Spin conditions in density-matrix bounds: CCl⁻, (10e, 7o)

The bond length is set to 1.89 Å. H is the Coulomb Hamiltonian of 10 electrons in the 7 natural orbitals of a CASSCF/cc-pVDZ solution, averaged equally over ³A₂ and ¹A₁, with 7 inner orbitals (5 a₁, 1 b₁, 1 b₂) kept full. This finite model is defined by its integrals in double precision, and its lower bounds say nothing about the continuum.

Orbitals (C2v labels; main atomic weights):
1 (b₁), 2 (b₂): Cl 3pπ
3 (a₁): σ; C 2s 82%, Cl 3p 18%
4 (a₁): σ; Cl 3p 56%, C 2p 31%
5 (b₁), 6 (b₂): C 2pπ
7 (a₁): σ*; C 2p 65%, Cl 3p 23%

The determinant Φ with occupations |2222110⟩ and unpaired spins up lies at −497.2510 hartree. E is H's lowest triplet eigenvalue, in millihartree (mEh) from there, and −E will be called the correlation energy. How much does each way of imposing the spin tighten the lower bound, and can the bounds order the triplet and the singlet of this H?

Energy bounds are rounded outwards (lower ones down, upper ones up). The gaps and percentages that follow come from the printed numbers, and are rounded up where marked ≤.

⟨H⟩ is linear in the one- and two-electron density matrices (the moments), so its minimum under conditions that every state obeys is a lower bound, here certified in interval arithmetic. The minimizing moments are called the optimum. With annihilators a, occupations n = a†a and their total N, ⟨B†B⟩ ≥ 0 for any linear combination B of monomials aa (D), a†a† (Q) or a†a (G). For aaa (T1) or a†aa (T2), the three-electron terms cancel in ⟨B†B + BB†⟩ ≥ 0. T2′ is ⟨B†B + CC†⟩ ≥ 0, where C is of type a†aa and B adds single annihilators to it.

Full CI (56 ³A₂ functions) gives a state Ψ with the leading weights |2222110⟩ 0.974, |2220112⟩ 0.012, |2212111⟩ 0.0045, |2202112⟩ 0.0028, |1221211⟩ 0.0020, |2121121⟩ 0.0020 and occupations 1.997, 1.997, 1.989, 1.970, 1.003, 1.003, 0.041. Ψ proves E ≤ −25.504 and is numerically exact, so a lower bound's gap to that is its own slack. The lowest singlet (¹A₁, led by |2222200⟩ 0.489, |2222020⟩ 0.489) is at most 27.567 and the lowest quintet (⁵A₂, led by |2221111⟩ 0.795, |2212111⟩ 0.199) is at most 213.8.

With only ⟨X(N − 10)⟩ = 0, for X = 1 or a†a, every spin is admitted. ⟨X(S_z − 1)⟩ = 0 admits every S ≥ 1. ⟨S²⟩ = 2 on spin-averaged moments admits mixtures, such as 2/3 singlet and 1/3 quintet (2/3×0 + 1/3×6 = 2). Those trial states give 2/3×27.567 + 1/3×213.8 ≈ 89.6, which is above E, so this mixture does no harm. One can also fix ⟨S²⟩ together with any S_z of the triplet. In the top component, S_z = 1, which is Ψ's and has 6 ↑ and 4 ↓ electrons, ⟨S₋S₊⟩ = 2 − 1×2 = 0, so ⟨XS₊⟩ = 0 as well.

Lower bounds on E, with gaps over the correlation energy (– was not run):
imposed | moments | DQG | DQG+T1 | DQG+T1+T2′ | seconds | ⟨S²⟩ at DQG
no spin | 209 | −29.62 (16%) | −28.69 (12%) | −25.667 (0.64%) | 0.07/0.1/0.6 | 1.99
S², averaged | 209 | −29.58 (16%) | −28.40 (11%) | −25.657 (0.60%) | 0.07/0.1/0.6 | 2.00
S_z = 1 alone | 503 | −25.726 (0.87%) | −25.611 (0.42%) | – | 0.3/0.5 | 2.00
S², S_z = 0 | 503 | −28.25 (11%) | −27.306 (7.1%) | – | 0.2/0.4 | 2.00
S², S_z = 1, S₊ | 503 | −25.710 (0.81%) | −25.609 (0.41%) | −25.506 (≤ 0.0079%) | 0.2/0.4/3.1 | 2.00

The top component closes 95% of the averaged DQG gap.

Even in the top component, the DQG optimum violates T1, for example on orbitals 3, 4 [σ] and 7 [σ*]. Take B₁ = a₄↓a₃↓a₃↑ and B₂ = a₇↓a₇↑a₄↓ (braces are anticommutators).
rounded mean of | Ψ | DQG
{B₁†, B₁} = n₃↑n₃↓n₄↓ + (1−n₃↑)(1−n₃↓)(1−n₄↓) = 1 − n₃↑ − n₃↓ − n₄↓ + n₃↑n₃↓ + n₃↑n₄↓ + n₃↓n₄↓ | 0.97776 | 0.97839
{B₂†, B₂} = n₄↓n₇↑n₇↓ + (1−n₄↓)(1−n₇↑)(1−n₇↓) | 0.00314 | 0.00267
{B₁†, B₂} = [n₄↓ + (1−n₄↓)]a†₃↑a†₃↓a₇↓a₇↑ = a†₃↑a†₃↓a₇↓a₇↑ | −0.05235 | −0.05268
In the last column the cross term's size exceeds the Cauchy–Schwarz limit √(0.97839×0.00267) = 0.05111. For B = B₁ + 17B₂, ⟨B†B + BB†⟩ = 0.97839 + 289×0.00267 − 34×0.05268 = −0.04110, against 0.10532 in Ψ. Alone, this 2×2 block gives E ≥ −25.707, closing 1.5% of the gap.

There too, the DQG optimum violates T2, for example on orbitals 3, 4 [σ] and 7 [σ*]. Take B₁ = a†₇↑a₄↓a₃↓, B₂ = a†₃↑a₇↓a₄↓ and B₃ = a†₃↑a₇↓a₃↓.
rounded mean of | Ψ | DQG
{B₁†, B₁} = n₃↓n₄↓(1−n₇↑) + (1−n₃↓)(1−n₄↓)n₇↑ = n₇↑ + n₃↓n₄↓ − n₃↓n₇↑ − n₄↓n₇↑ | 0.97496 | 0.97549
{B₂†, B₂} = (1−n₃↑)n₄↓n₇↓ + n₃↑(1−n₄↓)(1−n₇↓) | 0.00313 | 0.00281
{B₃†, B₃} = (1−n₃↑)n₃↓n₇↓ + n₃↑(1−n₃↓)(1−n₇↓) | 0.00229 | 0.00196
{B₁†, B₂} = [n₄↓ + (1−n₄↓)]a†₃↑a†₃↓a₇↓a₇↑ = a†₃↑a†₃↓a₇↓a₇↑ | −0.05235 | −0.05268
{B₁†, B₃} = −[n₃↓ + (1−n₃↓)]a†₃↑a†₄↓a₇↓a₇↑ = −a†₃↑a†₄↓a₇↓a₇↑ | −0.00289 | −0.00373
{B₂†, B₃} = [(1−n₃↑)n₇↓ − n₃↑(1−n₇↓)]a†₄↓a₃↓ = −(n₃↑ − n₇↓)a†₄↓a₃↓ | 0.00098 | 0.00065
For B = B₁ + 17B₂ − 4B₃, the last column gives ⟨B†B + BB†⟩ = 0.97549 + 289×0.00281 + 16×0.00196 − 34×0.05268 + 8×0.00373 − 136×0.00065 = −0.03074, against 0.02611 in Ψ. Alone, this 3×3 block gives E ≥ −25.707, closing 1.5% of the gap.

With averaged moments, the DQG optimum violates T1, for example on orbitals 3, 4 [σ], 5 [C 2pπ] and 7 [σ*]. Take B₁ = a₄↓a₄↑a₃↑, B₂ = a₇↓a₇↑a₃↑ and B₃ = a₅↓a₅↑a₃↑.
rounded mean of | averaged Ψ | DQG
{B₁†, B₁} = n₃↑n₄↑n₄↓ + (1−n₃↑)(1−n₄↑)(1−n₄↓) = 1 − n₃↑ − n₄↑ − n₄↓ + n₃↑n₄↑ + n₃↑n₄↓ + n₄↑n₄↓ | 0.9775 | 0.9760
{B₂†, B₂} = n₃↑n₇↑n₇↓ + (1−n₃↑)(1−n₇↑)(1−n₇↓) | 0.0128 | 0.0146
{B₃†, B₃} = n₃↑n₅↑n₅↓ + (1−n₃↑)(1−n₅↑)(1−n₅↓) | 0.0026 | 0.0042
{B₁†, B₂} = [n₃↑ + (1−n₃↑)]a†₄↑a†₄↓a₇↓a₇↑ = a†₄↑a†₄↓a₇↓a₇↑ | −0.1091 | −0.1187
{B₁†, B₃} = [n₃↑ + (1−n₃↑)]a†₄↑a†₄↓a₅↓a₅↑ = a†₄↑a†₄↓a₅↓a₅↑ | 0.0000 | 0.0012
{B₂†, B₃} = [n₃↑ + (1−n₃↑)]a†₇↑a†₇↓a₅↓a₅↑ = a†₇↑a†₇↓a₅↓a₅↑ | 0.0000 | −0.0030
For B = B₁ + 7B₂ + 4B₃, the last column gives ⟨B†B + BB†⟩ = 0.9760 + 49×0.0146 + 16×0.0042 − 14×0.1187 + 8×0.0012 − 56×0.0030 = −0.0616, against 0.1189 in the averaged Ψ.

The singlet is bounded with averaged moments and ⟨S²⟩ = 0. With the top component's bounds and the two trial energies, that encloses its height above the triplet.
conditions | singlet ≥ | at least | at most
DQG | 26.683 | 26.683 − (−25.504) = 52.187 | 27.567 − (−25.710) = 53.277
DQG+T1 | 27.067 | 27.067 − (−25.504) = 52.571 | 27.567 − (−25.609) = 53.176
DQG+T1+T2′ | 27.547 | 27.547 − (−25.504) = 53.051 | 27.567 − (−25.506) = 53.073
DQG proves that the triplet is the lower of the two in these orbitals, and the last rung pins the splitting to a width of 0.022, or 0.041% of the trial energies' difference.